Three spin-½ fermions in a harmonic trap with a barrier, in one dimension

Three spin-½ fermions (ħ = m = 1) move in the continuum on the whole line, in the potential v(x) = 0.5x² + 2 exp(−x²). They have the softened dipolar repulsion w(r) = 2/(r² + 0.5625)^(3/2). E is the lowest doublet, and E′ the lowest quartet.

Bounds, including those on v, orbital energies and Onsager's cost, are rounded outwards (lower ones down, upper ones up). Gaps come from the printed numbers.

Cutting the line at ±5 with Neumann conditions can only lower E, and v ≥ 12.500 outside. With one, two or three particles out there, their repulsion dropped and the rest bounded as below, the energy is at least 4.050 + 12.500 = 16.550, 1.721 + 2 × 12.500 = 26.721 or 3 × 12.500 = 37.500. So a lower bound for |x| < 5 holds on the whole line, up to 16.550.

Inside the cuts, orbitals 1 to 5 have energies of at least 1.721, 2.097, 3.104, 3.950, 4.908. Dropping w gives E ≥ 2 × 1.721 + 2.097 = 5.539.

Onsager: w is positive definite, so the three particles with countercharges 0.7, 0.7 and 0.7 at −1.75, 0 and 1.75 have energy ≥ 0, self-terms included. In place of their repulsion, v gains 0.7w(|x + 1.75|) + 0.7w(|x|) + 0.7w(|x − 1.75|), at a cost of ½(3 + 0.7² + 0.7² + 0.7²)w(0) + 0.98w(1.75) + 0.49w(3.5) ≤ 10.901. The new levels inside the cuts give E ≥ 2 × 4.288 + 4.594 − 10.901 = 2.269, worse than dropping w.

A preliminary trial state gives E ≤ 7.86. Bazley's inequality w ≥ P[P(w + c)⁻¹P]⁻¹P − c holds for any projection P and shift c > 0. If P keeps the orbital products with energy under the cutoff 7.86 + 3c, all others stay at or above 7.86, and a finite matrix gives the bound. Projected singly, the pairs in the orbitals (1,1,2), even or odd under exchange, would trade means for harmonic means:
pair | number | ⟨w⟩ | 1/⟨1/(w + 0.05)⟩ − 0.05
(1,1) even | 1 | 1.550 | 0.386
(1,2) odd | 1.5 | 1.316 − 0.993 ≈ 0.323 | 0.142
(1,2) even | 0.5 | 1.316 + 0.993 ≈ 2.309 | 0.957
First order is about 5.539 + 1.550 + 1.5 × 0.323 + 0.5 × 2.309 ≈ 8.728. The cutoff 8.01 keeps ten doublets and gives 7.279. The best trial state's main configurations in the first eight orbitals have these uncertified weights.
orbitals | energy | in that matrix's lowest state | in the best trial state
(1,1,2) | 2 × 1.721 + 2.097 = 5.539 | 0.9161 | 0.6917
(1,2,3) | 1.721 + 2.097 + 3.104 = 6.922 | 0.0508 | 0.0979
(1,1,4) | 2 × 1.721 + 3.950 = 7.392 | 0.0331 | 0.0736
(2,3,3) | 2.097 + 2 × 3.104 = 8.305 | left out | 0.0500
(1,2,5) | 1.721 + 2.097 + 4.908 = 8.726 | left out | 0.0271
(1,3,4) | 1.721 + 3.104 + 3.950 = 8.775 | left out | 0.0221
(2,2,4) | 2 × 2.097 + 3.950 = 8.144 | left out | 0.0118
all others | – | under 0.0005 | 0.0258

Rayleigh–Ritz with walls at ±5 gives upper bounds, and gaps are relative to w's effect, 2.31.
c | cutoff | Neumann states | lower | upper | gap | time
0.05 | 8.01 | 10 | 7.27 | 8.18 | 39% | 20 ms
0.7 | 9.96 | 26 | 7.77 | 7.97 | 8.7% | 30 ms
1.5 | 12.36 | 63 | 7.832 | 7.861 | 1.3% | 30 ms
3 | 16.86 | 210 | 7.8472 | 7.8518 | 0.20% | 50 ms
7 | 28.86 | 1066 | 7.85016 | 7.85040 | 0.010% | 0.59 s
At the fixed cutoff 16.86, c = 0.15 gives 7.8336, c = 1.5 gives 7.8447, c = 3 gives 7.8472 and c = 3.3 gives only the omitted states' 16.86 − 3 × 3.3 = 6.96. Altogether 7.85016 ≤ E ≤ 7.85040.

The same method encloses the other state.
state | bound without w (inside the cuts) | main orbitals and weight | lower | upper | minus E
lowest quartet | 6.922 | (1,2,3), 92% | 8.18659 | 8.18676 | [0.33619, 0.33660]

Other repulsions give:
w | E | E′ − E
0.2/(r² + 0.5625)^(3/2) | [5.84924, 5.84943] | [1.22080, 1.22104]
0.5/(r² + 0.5625)^(3/2) | [6.27543, 6.27622] | [1.00388, 1.00487]
1/(r² + 0.5625)^(3/2) | [6.8964, 6.8978] | [0.70878, 0.71065]
3/(r² + 0.5625)^(3/2) | [8.52813, 8.52862] | [0.15941, 0.16051]